An electron in a layer with a Coulomb-like wall potential and an electric field: hypervirial bounds

In effective atomic units, H = −½ d²/dz² − 1/z + ½z acts in the 1D continuum region 0 < z < 4, with ψ = 0 on both walls. The electric force is 0.5, towards the left wall. Use moments of the density to locate E, the lowest level, and its force on the wall at z = R = 4, meaning −∂E/∂R at fixed potential.

Bounds, including intermediate ones, are rounded outwards (lower ones down, upper ones up). Gaps come from the printed numbers.

With z = 4x and e = 32E, u = ψ obeys −u″ + Qu = eu, where Q = −8/x + 64x. Let ∫u² dx = 1 and w = u′(1)². For g(0) = 0, the commutator with g∂ + ∂g gives ⟨Dg⟩ = g(1)w, where Dg = ½g‴ + 2(e − Q)g′ − Q′g. So
  g = x: w = 2e + 8⟨1/x⟩ − 192⟨x⟩
  g = x²: w = 4e⟨x⟩ + 24 − 320⟨x²⟩
  g = x³: w = 6e⟨x²⟩ + 3 + 40⟨x⟩ − 448⟨x³⟩
  g = x⁴: w = 8e⟨x³⟩ + 12⟨x⟩ + 56⟨x²⟩ − 576⟨x⁴⟩
  g = x⁵: w = 10e⟨x⁴⟩ + 30⟨x²⟩ + 72⟨x³⟩ − 704⟨x⁵⟩
  g = x⁶: w = 12e⟨x⁵⟩ + 60⟨x³⟩ + 88⟨x⁴⟩ − 832⟨x⁶⟩
  g = x⁷: w = 14e⟨x⁶⟩ + 105⟨x⁴⟩ + 104⟨x⁵⟩ − 960⟨x⁷⟩
  g = x⁸: w = 16e⟨x⁷⟩ + 168⟨x⁵⟩ + 120⟨x⁶⟩ − 1088⟨x⁸⟩
If Dg > 0 inside and g(1) ≤ 0, the two sides have opposite signs, so no level has that e. Dg is linear in e, so checking two energies excludes all between. The windows below are placed knowing the levels, from local-energy bounds.

The term ½z is at least 0. Removing the wall at z = 4 lowers every level, to the Coulomb level n = 1, so E ≥ −1²/(2·1²) = −0.5000. The search therefore starts at e = −16.

g = x − 15x² + 68x³ − 148x⁴ + 159x⁵ − 69x⁶ has g(1) = −4 and
  x·Dg = e(2x − 60x² + 408x³ − 1184x⁴ + 1590x⁵ − 828x⁶) + 8 − 156x + 752x² + 1282x³ − 23156x⁴ + 79176x⁵ − 111936x⁶ + 57408x⁷.
At e = −16 that is 8 − 188x + 1712x² − 5246x³ − 4212x⁴ + 53736x⁵ − 98688x⁶ + 57408x⁷, which stays above 1 on 0 < x < 1, coming closest near x = 0.10.
At e = −7 that is 8 − 170x + 1172x² − 1574x³ − 14868x⁴ + 68046x⁵ − 106140x⁶ + 57408x⁷, which stays above 0.048 on 0 < x < 1, coming closest near x = 0.28.
This excludes −16 ≤ e ≤ −7.

g = 2x − 51x² + 292x³ − 797x⁴ + 1169x⁵ − 890x⁶ + 274x⁷ has g(1) = −1 and
  x·Dg = e(4x − 204x² + 1752x³ − 6376x⁴ + 11690x⁵ − 10680x⁶ + 3836x⁷) + 16 − 348x + 1732x² + 6758x³ − 100048x⁴ + 409522x⁵ − 794480x⁶ + 740480x⁷ − 263040x⁸.
At e = −7 that is 16 − 376x + 3160x² − 5506x³ − 55416x⁴ + 327692x⁵ − 719720x⁶ + 713628x⁷ − 263040x⁸, which stays above 0.45 on 0 < x < 1, coming closest near x = 0.29.
At e = −4 that is 16 − 364x + 2548x² − 250x³ − 74544x⁴ + 362762x⁵ − 751760x⁶ + 725136x⁷ − 263040x⁸, which stays above 0.085 on 0 < x < 1, coming closest near x = 0.27.
This excludes −7 ≤ e ≤ −4.

g = −21x² + 193x³ − 709x⁴ + 1362x⁵ − 1459x⁶ + 830x⁷ − 197x⁸ has g(1) = −1 and
  x·Dg = e(−84x² + 1158x³ − 5672x⁴ + 13620x⁵ − 17508x⁶ + 11620x⁷ − 3152x⁸) + 75x − 788x² + 7876x³ − 75940x⁴ + 367142x⁵ − 905624x⁶ + 1190248x⁷ − 796800x⁸ + 214336x⁹.
At e = 16 that is 75x − 2132x² + 26404x³ − 166692x⁴ + 585062x⁵ − 1185752x⁶ + 1376168x⁷ − 847232x⁸ + 214336x⁹, which stays above 0.56x on 0 < x < 1, coming closest near x = 0.32.
At e = 20 that is 75x − 2468x² + 31036x³ − 189380x⁴ + 639542x⁵ − 1255784x⁶ + 1422648x⁷ − 859840x⁸ + 214336x⁹, which stays above x on 0 < x < 1, coming closest near x = 0.60.
This excludes 16 ≤ e ≤ 20.

Local-energy bounds show that the lowest level is the only one between e = −4 and 16, with the next Δ ≈ 44.3 higher. For each degree of g, linear programs extend chains of excluded windows inwards from those two values until the steps become small, each aimed part of the way to the known level and checked exactly. On what is left, any g with g(1) = 1 puts w between the extremes of Dg.
degree | new windows | e ≥ | e ≤ | gap/Δ | w ≥ | w ≤ | seconds
4 | 0 | −4 | 16 | 0.45 | 0.0 | 5.2 | 0.05
6 | 0 | −4 | 16 | 0.45 | 0.0 | 1.9 | 0.08
8 | 7 | −2 | 10 | 0.27 | 0.00 | 0.69 | 0.2
10 | 8 | −0.2 | 6.4 | 0.15 | 0.00 | 0.41 | 0.3
12 | 29 | 2.2 | 4.1 | 0.043 | 0.185 | 0.273 | 0.9
14 | 9 | 2.5 | 4.1 | 0.036 | 0.214 | 0.264 | 0.4
16 | 9 | 2.5 | 3.8 | 0.029 | 0.217 | 0.253 | 0.5
The best of these give 0.078 ≤ E ≤ 0.119, and the force w/(2R³) = w/128 lies between 0.00169 and 0.00198.

The eigenfunction has e ≈ 3.134, ⟨1/x⟩ ≈ 5.4500, ⟨x⟩ ≈ 0.25851 and ⟨x²⟩ ≈ 0.084395 (uncertified), so the first relation reads w ≈ 6.268 + 43.600 − 49.634 ≈ 0.23.